Is CdBr₂ linear or bent?

Let ρ be the departure of the Br–Cd–Br angle of CdBr₂ from 180°, in radians, and model the bend as motion in a whole plane with radius ρ. In cm⁻¹,

H = −0.172∇² + V, V = 5848ρ² − 498ρ⁴ + 128ρ⁶.

V was fitted to MP2/def2-TZVPP energies along a relaxed scan to ρ = 0.8 (rms error 0.9 cm⁻¹), and K = 0.172 comes from the mass-weighted length of that path's inner part; the rounded numbers define H. Its levels E(n, ℓ) have n radial nodes and angular momentum ℓ. Bound γ = 1 − 4[E(0,1) − E(0,0)]/[E(1,0) − E(0,0)], which is −1 for a harmonic linear molecule and +1 for a rigidly bent one. All claims are about this model, not about experiment.

Bounds, including derived ones, are rounded outwards (lower ones down, upper ones up). Slacks come from the printed numbers.

V is lowest at 180°, with harmonic quantum 2√(0.172·5848) = 63.43. Put t = ρ². The uncertainty relation in sector ℓ is ⟨−∇²⟩⟨t⟩ ≥ (ℓ + 1)², so a line under V(t) gives a bound. V exceeds its tangent at t = b by (−498 + 256b + 128t)(t − b)², which is nonnegative only for b ≥ 1.94. For ℓ = 0, b = 1.9454 gives −0.08 + 2√(0.172·5363.6608), so E(0,0) ≥ 60.6. For ℓ = 1, b = 1.9454 gives −0.08 + 4√(0.172·5363.6608), so E(0,1) ≥ 121.4. For ℓ = 2, b = 1.9454 gives −0.08 + 6√(0.172·5363.6608), so E(0,2) ≥ 182.1.

From above, the radial function ρ^p exp(−kt) has ⟨tʲ⟩ = (p + 1)…(p + j)/(2k)ʲ and kinetic energy 2Kk(1 + ℓ²/p), or 2Kk at ℓ = 0. For ℓ = 0, p = 0 and k = 92.1 give kinetic energy 31.68240 and ⟨V⟩ = 31.74810 − 0.02935 + 0.00012, so E(0,0) ≤ 63.4013. For ℓ = 1, p = 1 and k = 92.1 give kinetic energy 63.36480 and ⟨V⟩ = 63.49620 − 0.08806 + 0.00049, so E(0,1) ≤ 126.7735. For ℓ = 2, p = 2 and k = 92 give kinetic energy 94.94400 and ⟨V⟩ = 95.34783 − 0.17651 + 0.00123, so E(0,2) ≤ 190.1166.

Barta's bound, the least local energy Hψ/ψ of a nodeless radial function, can follow the shape of V. The function exp(−85.707t)(1 + 0.881t)^(−7.3) has local energy

(63.3912 + 111.146t + 278.882t² − 133.076t³ − 160.992t⁴ + 99.3486t⁵)/(1 + 0.881t)²,

which dips to 63.3908 at t = 0.0012 and 63.4107 at t = 1.4. The table gives its minimum, checked by Sturm's theorem, and each bound's slack, which is its distance to the opposite bound in the last row of the final table, relative to the zero-point energy 63.40.

ℓ | Barta's function | bound | slack | slack of the tangent | slack from above
0 | exp(−85.707t)(1 + 0.881t)^(−7.3) | 63.390 | 0.018% | 4.4% | 5.7×10⁻⁵%
1 | ρ exp(−77.878t)(1 + 0.274t)^(−52) | 126.7653 | 0.013% | 8.5% | 0.00016%
2 | ρ² exp(−77.933t)(1 + 0.278t)^(−51) | 190.1161 | 0.00066% | 13% | 0.00014%

E(1,0) has a node, so Barta's bound does not reach it. Write V = −56 + 5392ρ² + (14 + 128ρ²)(ρ² − 2)², and replace the square of R = ρ² − 2 by RPR ≤ R², where P projects on N states of the oscillator in front (and likewise for ρR, with ρ times those states), as Bazley and Fox do. That lowers every level and leaves a finite matrix. With Ritz values from above, in N + 2 states:

N | E(0,0) | E(0,1) | E(0,2) | E(1,0) | γ | time
1 | [63.341, 63.402] | [126.64, 126.78] | [189.91, 190.12] | [129, 191] | [−2.9, −0.9] | 10 ms
2 | [63.401232, 63.401265] | [126.77331, 126.77341] | [190.11632, 190.11652] | [189.84, 190.09] | [−1.0049, −1.0008] | 20 ms
3 | [63.401264, 63.401265] | [126.77340, 126.77341] | [190.11651, 190.11652] | [190.08722, 190.08751] | [−1.00093, −1.00091] | 10 ms

So in this model CdBr₂ is close to the linear limit. E(1,0) − E(0,2), which is zero for an oscillator, lies in [−0.02930, −0.02900].

Gaps and ratios use the printed bounds unless stated. Intermediate decimals and uncertified values are each rounded from full precision. The verdict uses the row N = 3.